17 + 7 + 1 unequal charges on the sphere S⁴ with the logarithmic repulsion −ln r

25 classical particles lie on the unit sphere in ℝ⁵: 17 of kind A with charge q = 1, 7 of kind B with charge q = 2 and 1 of kind C with charge q = 3. A pair at chord distance r has the energy qq′ times −ln r. Enclose the lowest total energy E₀.

Bounds are rounded outwards (lower ones down, upper ones up). Unless stated otherwise, gaps come from the printed bounds.

With t = x·y = 1 − r²/2, two unit charges have f(t) = −½ ln(2 − 2t). The zonal polynomials of S⁴ are P₁ = t, P₂ = (5t² − 1)/4, P₃ = (7t³ − 3t)/4, P₄ = (21t⁴ − 14t² + 1)/8, … By the addition theorem, Σ_ij z_i z_j P_k(t_ij) ≥ 0 for any weights z.

First take z = q. Then any h = Σ c_k P_k ≤ f with c₁, c₂, … ≥ 0 gives E₀ ≥ [1156c₀ − 54h(1)]/2, as Σq = 34 and Σq² = 54. That is the Delsarte–Yudin problem for M = 578/27 ≈ 21.407 equal particles. If their low multipoles vanished, a particle's partners would have Σ t^j = M⟨t^j⟩ − 1, with the uniform average ⟨t^j⟩, that is −1, 3.2815, −1, 0.8349, −1, … The best h of degree m touches f at the nodes t of their Gauss or Radau rule, with weights w, and proves 27 Σ w f. The table uses the unrounded t and w.
m | t (w) | f(t) | lower bound
1 | −0.049 (20.41) | −0.3705 | −204.2
2 | −1 (3.04), 0.118 (17.37) | −0.6931, −0.2840 | −190.11
3 | −0.536 (8.17), 0.276 (12.23) | −0.5611, −0.1849 | −184.903
4 | −1 (0.24), −0.501 (8.3), 0.285 (11.87) | −0.6931, −0.5495, −0.1786 | −184.762

A single h touches f at the same t for all pairs, whatever their charges. Instead give pairs of the kinds a and b their own h_ab = c_ab + Σ G_k[a, b] P_k ≤ f. If the matrices G_k are positive semidefinite, each multipole term T_k = ½ Σ_ij q_i q_j G_k[a_i, a_j] P_k(t_ij) is nonnegative, and E is a constant plus Σ_pairs qq′(f − h_ab) + Σ T_k. A certificate of degree 3, checked in interval arithmetic, is
h_AA = −0.29116 + 0.5796 P₁ + 0.2433 P₂ + 0.1047 P₃
h_AB = −0.293 + 0.5656 P₁ + 0.224 P₂ + 0.0796 P₃
h_AC = −0.29589 + 0.5524 P₁ + 0.2053 P₂ + 0.0633 P₃
h_BB = −0.29593 + 0.5522 P₁ + 0.2064 P₂ + 0.0607 P₃
h_BC = −0.29942 + 0.5392 P₁ + 0.1891 P₂ + 0.0482 P₃
The lone C has no pair of its own, and G_k[C, C] = 0.5266, 0.1733, 0.0384. The G_k pass an exact positivity test, with determinants 6.9×10⁻⁹, 8.9×10⁻¹⁰, 1.9×10⁻⁹. The constant is qq′c_ab for each pair, less ½q² Σ_k G_k[a, a] for each particle:
E₀ ≥ 136 × (−0.29116) + 238 × (−0.293) + 51 × (−0.29589) + 84 × (−0.29593) + 42 × (−0.29942) − 8.5 × 0.9276 − 14 × 0.8193 − 4.5 × 0.7383 = −184.53306.

Semidefinite programs give the best certificates. The middle columns are the dual optimum's nearest shell with at least 0.05 partners, as t (partners), and are uncertified.
degree | A around A | A around B | A around C | B around B | B around C | lower bound | seconds
1 | −0.012 (16) | −0.044 (17) | −0.077 (17) | −0.076 (6) | −0.111 (7) | −204.1 | 0.1
2 | 0.179 (14.03) | 0.126 (13.96) | 0.068 (13.12) | 0.07 (5.28) | 0.009 (7) | −189.93 | 0.2
3 | 0.396 (8.5) | 0.286 (9.67) | 0.164 (15.24) | 0.18 (4.71) | 0.067 (3.25) | −184.519 | 0.2
4 | 0.444 (7.36) | 0.291 (10.27) | 0.208 (8) | 0.17 (3.64) | 0.088 (7) | −184.154 | 0.3
5 | 0.428 (8.63) | 0.306 (8.15) | 0.204 (7.85) | 0.183 (4.6) | 0.095 (7) | −184.124 | 0.3
9 | 0.428 (8.63) | 0.306 (8.15) | 0.204 (7.85) | 0.183 (4.6) | 0.095 (7) | −184.124 | 0.6
16 | 0.428 (8.63) | 0.306 (8.15) | 0.204 (7.85) | 0.183 (4.6) | 0.095 (7) | −184.124 | 0.99

The best of 800 numerical descents has its nearest pairs in these ranges (up to four in a row).
pairs | t (partners) | energy of all such pairs
A around A | 0.53 to 0.34 (7.06), 0.24 (0.12), 0.18 (0.24), −0.003 (0.47) | −41.7664
A around B | 0.4 to 0.29 (8), 0.23 to 0.21 (1.43), −0.21 to −0.25 (0.57), −0.31 to −0.45 (4.71) | −75.9628
A around C | 0.28 to 0.22 (8), −0.35 to −0.37 (3), −0.45 (2), −0.66 to −0.7 (4) | −19.8685
B around B | 0.2 to 0.14 (3.71), −0.59 (0.57), −0.67 to −0.7 (1.71) | −32.2309
B around C | 0.11 to 0.1 (6), −0.69 (1) | −14.1262
So −184.124 ≤ E₀ ≤ −183.954. Relative to the correlation energy (the 31.61 saved over random positions), the gap is 2.6% with a single h of degree 4, and with matrices 64% at degree 1, 19% at 2, 1.8% at 3, 0.63% at 4, 0.54% at 5, 0.54% at 9 and 0.54% at 16.

From unrounded values, the last gap comes from f − h on AB pairs (27%), f − h on AA pairs (18%), T₄ (15%), T₃ (14%) and other terms, each no larger (26% in all). In the degree-16 certificate, the top eigenvectors of G₁, G₂, …, times the charges, weight a C 2.82, 2.34, 1.47, 0.22 times as much as an A, against the charge ratio 3.